Testing a bound from the variance for a hindered plane rotor

(a) A plane rotor has H = −d²/dθ² + V with V = 4 cos θ − (1/2) cos 2θ, on 2π-periodic functions and in units of its rotational constant. E₀ is its lowest energy among states odd in θ. Writing ψ = f(θ) sin θ turns H into −∇² + V on f, where ∇²f = f″ + 2f′ cot θ, with weight sin²θ, and V gains the constant 1. With c = cos θ ∈ [−1, 1] and the constant 1 included, V = −c² + 4c + 3/2. The state f = 1 + c has mean energy η and variance σ². Let C = η − σ. Prove or refute the claim E₀ ≥ C.
(b) As in (a), with V = 4 cos θ − cos 2θ (which becomes −2c² + 4c + 2).
(c) As in (a), with V = 4 cos θ − 9 cos 2θ (which becomes −18c² + 4c + 10).

Bounds are rounded outwards (lower ones down, upper ones up), and in the proof C is rounded towards E₀. Gaps and percentages come from the rounded numbers as printed.

(a) For f = 1 + c, (H − 3)f = −c³ + 3c² + 11c/2 − 3/2. Averaging over the normalized measure, ⟨cⁿ⁺²⟩/⟨cⁿ⟩ = (n + 1)/(n + 4) and odd moments vanish, so ⟨c²⟩ = 1/4, ⟨c⁴⟩ = 1/8 and ⟨c⁶⟩ = 5/64. Then
  ‖f‖² = ⟨c² + 2c + 1⟩ = 1/4 + 1 = 5/4
  (f, (H − 3)f) = ⟨−c⁴ + 2c³ + 17c²/2 + 4c − 3/2⟩ = −1/8 + 17/8 − 3/2 = 1/2
  ‖(H − 3)f‖² = ⟨c⁶ − 6c⁵ − 2c⁴ + 36c³ + 85c²/4 − 33c/2 + 9/4⟩ = 5/64 − 1/4 + 85/16 + 9/4 = 473/64
so η = 3 + (1/2)/(5/4) = 17/5 and σ² = (473/64)/(5/4) − (2/5)² = 2301/400. So C = 17/5 − √(2301/400) = 17/5 − √2301/20 > 1.001. Some point of the spectrum lies within σ of η, but it need not be the lowest.

Take f = 1 − c, so that f′ = sin θ. Averaging over the normalized measure, ⟨cⁿ⁺²⟩/⟨cⁿ⟩ = (n + 1)/(n + 4) and odd moments vanish, so ⟨c²⟩ = 1/4 and ⟨c⁴⟩ = 1/8. Then
  norm = ⟨c² − 2c + 1⟩ = 1/4 + 1 = 5/4
  kinetic = ⟨−c² + 1⟩ = −1/4 + 1 = 3/4
  potential = ⟨−c⁴ + 6c³ − 15c²/2 + c + 3/2⟩ = −1/8 − 15/8 + 3/2 = −1/2
and E₀ ≤ (3/4 − 1/2)/(5/4) = 1/5 = 0.2. That is less than C, so the claim is false.

A valid lower bound. For real W(θ), integrating ‖f′ + Wf‖² by parts gives H = A†A + U, with A = d/dθ + W and U = V + div W − W², where div W = W′ + 2W cot θ. As A†A ≥ 0, E₀ ≥ inf U, and a number lies under U if the difference can be written with no negative term. With W = a sin θ, U = (a² − 1)c² + (3a + 4)c + 3/2 − a², and inf U is largest near a = −1.19. For W = −(6/5) sin θ,
  div W = −18c/5 and W² = 36/25 − 36c²/25
  U = 11c²/25 + 2c/5 + 3/50
  U + 1/30 = 11c²/25 + 2c/5 + 7/75 = (11/25)(c + 5/11)² + 2/825 ≥ 0
so E₀ ≥ −1/30 > −0.034.

So −0.034 ≤ E₀ ≤ 0.200, a gap of 5.2% of the height above the bottom of the well (4.53). Numerically (uncertified) E₀ ≈ 0.0297. On the same scale the lower bound misses it by 1.4%, and the upper by 3.8%. C ≈ 1.0016 lies above the numerical E₀ by 21% of that scale. The next level in this sector is near 4.42, against η ≈ 3.40.

(b) For f = 1 + c, (H − 4)f = −2c³ + 2c² + 5c − 2. Averaging over the normalized measure, ⟨cⁿ⁺²⟩/⟨cⁿ⟩ = (n + 1)/(n + 4) and odd moments vanish, so ⟨c²⟩ = 1/4, ⟨c⁴⟩ = 1/8 and ⟨c⁶⟩ = 5/64. Then
  ‖f‖² = ⟨c² + 2c + 1⟩ = 1/4 + 1 = 5/4
  (f, (H − 4)f) = ⟨−2c⁴ + 7c² + 3c − 2⟩ = −1/4 + 7/4 − 2 = −1/2
  ‖(H − 4)f‖² = ⟨4c⁶ − 8c⁵ − 16c⁴ + 28c³ + 17c² − 20c + 4⟩ = 5/16 − 2 + 17/4 + 4 = 105/16
so η = 4 + (−1/2)/(5/4) = 18/5 and σ² = (105/16)/(5/4) − (2/5)² = 509/100. So C = 18/5 − √(509/100) = 18/5 − √509/10 > 1.343.

Take f = 1 − c, so that f′ = sin θ. Averaging over the normalized measure, ⟨cⁿ⁺²⟩/⟨cⁿ⟩ = (n + 1)/(n + 4) and odd moments vanish, so ⟨c²⟩ = 1/4 and ⟨c⁴⟩ = 1/8. Then
  norm = ⟨c² − 2c + 1⟩ = 1/4 + 1 = 5/4
  kinetic = ⟨−c² + 1⟩ = −1/4 + 1 = 3/4
  potential = ⟨−2c⁴ + 8c³ − 8c² + 2⟩ = −1/4 − 2 + 2 = −1/4
and E₀ ≤ (3/4 − 1/4)/(5/4) = 2/5 = 0.4. That is less than C, so the claim is false.

A valid lower bound. With W = (bc + a) sin θ, U = b²c⁴ + 2abc³ + (a² − b² + 4b − 2)c² + (−2ab + 3a + 4)c − a² − b + 2, and inf U is largest near a = −1.34 and b = 0.0437. For W = (7c/150 − 4/3) sin θ,
  div W = 14c²/75 − 4c − 7/150 and W² = −49c⁴/22500 + 28c³/225 − 4439c²/2500 − 28c/225 + 16/9
  U = 49c⁴/22500 − 28c³/225 − 283c²/7500 + 28c/225 + 79/450
  U − 11/100 = (c + 2/3)²[(1 − c)(8449/67500 − 49c/22500) + 4/675] + (949c/151875 + 4429/607500) ≥ 0
so E₀ ≥ 11/100 = 0.11.

So 0.110 ≤ E₀ ≤ 0.400, a gap of 5.7% of the height above the bottom of the well (5.13). Numerically (uncertified) E₀ ≈ 0.1316. On the same scale the lower bound misses it by 0.42%, and the upper by 5.2%. C ≈ 1.3439 lies above the numerical E₀ by 24% of that scale. The next level in this sector is near 4.54, against η ≈ 3.60.

(c) For f = 1 + c, (H − 7)f = −18c³ − 14c² + 10c + 3. Averaging over the normalized measure, ⟨cⁿ⁺²⟩/⟨cⁿ⟩ = (n + 1)/(n + 4) and odd moments vanish, so ⟨c²⟩ = 1/4, ⟨c⁴⟩ = 1/8 and ⟨c⁶⟩ = 5/64. Then
  ‖f‖² = ⟨c² + 2c + 1⟩ = 1/4 + 1 = 5/4
  (f, (H − 7)f) = ⟨−18c⁴ − 32c³ − 4c² + 13c + 3⟩ = −9/4 − 1 + 3 = −1/4
  ‖(H − 7)f‖² = ⟨324c⁶ + 504c⁵ − 164c⁴ − 388c³ + 16c² + 60c + 9⟩ = 405/16 − 41/2 + 4 + 9 = 285/16
so η = 7 + (−1/4)/(5/4) = 34/5 and σ² = (285/16)/(5/4) − (1/5)² = 1421/100. So C = 34/5 − √(1421/100) = 34/5 − 7√29/10 > 3.03.

Take f = 1 − 3c, so that f′ = 3 sin θ. Averaging over the normalized measure, ⟨cⁿ⁺²⟩/⟨cⁿ⟩ = (n + 1)/(n + 4) and odd moments vanish, so ⟨c²⟩ = 1/4 and ⟨c⁴⟩ = 1/8. Then
  norm = ⟨9c² − 6c + 1⟩ = 9/4 + 1 = 13/4
  kinetic = ⟨−9c² + 9⟩ = −9/4 + 9 = 27/4
  potential = ⟨−162c⁴ + 144c³ + 48c² − 56c + 10⟩ = −81/4 + 12 + 10 = 7/4
and E₀ ≤ (27/4 + 7/4)/(13/4) = 34/13 < 2.62. That is less than C, so the claim is false.

A valid lower bound. With W = (bc + a) sin θ, U = b²c⁴ + 2abc³ + (a² − b² + 4b − 18)c² + (−2ab + 3a + 4)c − a² − b + 10, and inf U is largest near a = −1.51 and b = 2.32. For W = (8c/3 − 4/3) sin θ,
  div W = 32c²/3 − 4c − 8/3 and W² = −64c⁴/9 + 64c³/9 + 16c²/3 − 64c/9 + 16/9
  U = 64c⁴/9 − 64c³/9 − 38c²/3 + 64c/9 + 50/9
  U + 9/5 = (64/9)(c² − c/2 − 1)² + (2/9)(c + 1)(1 − c) + 1/45 ≥ 0
so E₀ ≥ −9/5 = −1.8.

So −1.80 ≤ E₀ ≤ 2.62, a gap of 37% of the height above the bottom of the well (12.1). Numerically (uncertified) E₀ ≈ −0.882. On the same scale the lower bound misses it by 7.6%, and the upper by 29%. C ≈ 3.030 lies above the numerical E₀ by 32% of that scale. The next level in this sector is near 5.30, against η ≈ 6.80.